The order of the low levels of He₃⁴⁺ (isosceles triangle with apex angle 150°, R = 1.25 bohr)

Two electrons move in the continuum around fixed nuclei: He(1) and He(3) are each a distance R from He(2), at an angle of 150°, where R = 1.25. In atomic units Ĥ = h₁ + h₂ + 1/r₁₂, with h = −∇²/2 − 2/r_He(1) − 2/r_He(2) − 2/r_He(3). Energies omit the nuclear repulsion, 2·4/1.25 + 4/2.415 ≈ 8.056. The point group is C2v, with He(1) at (0, 1.21, −0.11), He(2) at (0, 0, 0.22) and He(3) at (0, −1.21, −0.11). Levels are numbered 1¹A₁, 2¹A₁, … in each sector. How much of their order can be proved?

Bounds are rounded outwards (lower ones down, upper ones up). Gaps come from the printed numbers.

The states of h below −0.81 are counted by the eigenvalues above 1 of its Birman–Schwinger kernel. Expanding that in 1950 Sturmians, with a bound on the rest, shows that eigenvalue number 32 is at most 0.971, so there are only 31: 13×a₁ + 8×b₂ + 7×b₁ + 3×a₂. Gaussian orbitals |i⟩ approximate those, and 5×a₁ + 3×b₁ + 3×b₂ + a₂ more allow for correlation. Bounds on their residuals prove h ≥ Σ eᵢ|i⟩⟨i| − 0.81(1 − P), where P projects on all 43. These are the main ones used below, with their radius about the centre of charge, their mean inverse distance from each kind of centre (which shows where they sit) and their e:

orbital | √⟨r²⟩ | ⟨1/r_He(1)⟩ | ⟨1/r_He(2)⟩ | e
1a₁ | 0.899 | 0.95 | 1.85 | −5.364
1b₂ | 1.34 | 1.31 | 0.85 | −4.332
2a₁ | 1.38 | 1.15 | 1.28 | −3.504
1b₁ | 1.52 | 0.63 | 0.83 | −2.705
3a₁ | 1.6 | 0.66 | 0.82 | −2.664
4a₁ | 2.1 | 0.55 | 0.64 | −2.128
2b₂ | 2.0 | 0.61 | 0.61 | −1.963
1a₂ | 2.1 | 0.59 | 0.57 | −1.928
3b₂ | 2.7 | 0.53 | 0.49 | −1.791

Without repulsion a configuration has its bare energy, the sum of its e. A state with an electron outside P is only known to lie above −5.364 − 0.81 = −6.174, a ceiling on every bound from these orbitals. Bazley's projection restores part of the repulsion: by Cauchy–Schwarz, 1/r₁₂ is at least the operator that is (Q r₁₂ Q)⁻¹ on a set Q of configurations and 0 elsewhere, so that replacement lowers every level. Here Q holds all 1849 products, and the true Ĥ in the same space gives upper bounds (17 s). Each gap is relative to the level's distance below the one-electron ion at −5.359.

level | leading configuration (uncertified) | its bare energy | lower | upper | gap
1¹A₁ | (1a₁)² 94% | −5.364 − 5.364 = −10.728 | −9.718 | −9.663 | 1.3%
1³B₂ | 1a₁ 1b₂ 99% | −5.364 − 4.332 = −9.696 | −9.077 | −9.061 | 0.43%
1¹B₂ | 1a₁ 1b₂ 96% | −5.364 − 4.332 = −9.696 | −8.746 | −8.694 | 1.6%
1³A₁ | 1a₁ 2a₁ 99% | −5.364 − 3.504 = −8.868 | −8.182 | −8.158 | 0.86%
2¹A₁ | (1b₂)² 48% | −4.332 − 4.332 = −8.664 | −8.098 | −8.046 | 1.9%
3¹A₁ | 1a₁ 2a₁ 47% | −5.364 − 3.504 = −8.868 | −7.644 | −7.552 | 4.2%
1³B₁ | 1a₁ 1b₁ 98% | −5.364 − 2.705 = −8.069 | −7.435 | −7.420 | 0.73%
2³A₁ | 1a₁ 3a₁ 98% | −5.364 − 2.664 = −8.028 | −7.399 | −7.383 | 0.79%
1¹B₁ | 1a₁ 1b₁ 95% | −5.364 − 2.705 = −8.069 | −7.338 | −7.307 | 1.6%
4¹A₁ | 1a₁ 3a₁ 91% | −5.364 − 2.664 = −8.028 | −7.297 | −7.261 | 1.9%
2³B₂ | 1b₂ 2a₁ 98% | −4.332 − 3.504 = −7.836 | −7.285 | −7.264 | 1.1%
3³A₁ | 1a₁ 4a₁ 97% | −5.364 − 2.128 = −7.492 | −6.990 | −6.974 | 0.99%
5¹A₁ | 1a₁ 4a₁ 93% | −5.364 − 2.128 = −7.492 | −6.958 | −6.931 | 1.7%
2¹B₂ | 1a₁ 2b₂ 47% | −5.364 − 1.963 = −7.327 | −6.899 | −6.849 | 3.4%
3³B₂ | 1a₁ 2b₂ 95% | −5.364 − 1.963 = −7.327 | −6.807 | −6.789 | 1.3%
1¹A₂ | 1a₁ 1a₂ 87% | −5.364 − 1.928 = −7.292 | −6.793 | −6.776 | 1.2%
1³A₂ | 1a₁ 1a₂ 94% | −5.364 − 1.928 = −7.292 | −6.787 | −6.770 | 1.2%
3¹B₂ | 1a₁ 3b₂ 36% | −5.364 − 1.791 = −7.155 | −6.762 | −6.706 | 4.2%
4³B₂ | 1a₁ 3b₂ 96% | −5.364 − 1.791 = −7.155 | −6.736 | −6.723 | 0.95%
4¹B₂ | 1a₁ 3b₂ 56% | −5.364 − 1.791 = −7.155 | −6.707 | −6.679 | 2.1%

The same calculation puts every other level at −6.537 or above, so exactly 11·1 + 9·3 = 38 states lie lower, counting each level's spin and spatial degeneracy. The proved order is 1¹A₁ < 1³B₂ < 1¹B₂ < 1³A₁ < 2¹A₁ < 3¹A₁ < 1³B₁ < 2³A₁ < 1¹B₁ < {4¹A₁, 2³B₂} < 3³A₁ < 5¹A₁ < 2¹B₂ < {3³B₂, 1¹A₂, 1³A₂} < {3¹B₂, 4³B₂, 4¹B₂}, with chains of overlapping enclosures in braces. Within braces, 3³B₂ lies below 1³A₂; 4³B₂ lies below 4¹B₂. Repulsion puts 2³A₁ below 1¹B₁, although 1a₁ 3a₁ starts 0.041 above 1a₁ 1b₁.

Separate Temple–Lehmann bounds with correlated Gaussians narrow 1¹A₁ to [−9.6677979, −9.6677808], 1³B₂ to [−9.0619379, −9.0619268] and 1¹B₂ to [−8.6983541, −8.6983363].

Where one configuration makes up at least half of both a triplet and a singlet of the same symmetry, the best of these enclosures test Hund's rule. The means are those of the pure configuration in each spin:

configuration | levels | ⟨r₁₂⟩ | ⟨1/r₁₂⟩ | singlet − triplet | lower level
1a₁ 1b₂ | 1³B₂, 1¹B₂ | 1.77, 1.20 | 0.649, 1.09 | [0.3635727, 0.3636016] | triplet
1a₁ 1b₁ | 1³B₁, 1¹B₁ | 1.73, 1.54 | 0.674, 0.839 | [0.082, 0.128] | triplet
1a₁ 3a₁ | 2³A₁, 4¹A₁ | 1.74, 1.57 | 0.670, 0.832 | [0.086, 0.138] | triplet
1a₁ 4a₁ | 3³A₁, 5¹A₁ | 2.15, 2.13 | 0.536, 0.604 | [0.016, 0.059] | triplet
1a₁ 1a₂ | 1³A₂, 1¹A₂ | 2.12, 2.10 | 0.553, 0.593 | [−0.023, 0.011] | undecided
1a₁ 3b₂ | 4³B₂, 4¹B₂ | 2.64, 2.62 | 0.454, 0.513 | [0.016, 0.057] | triplet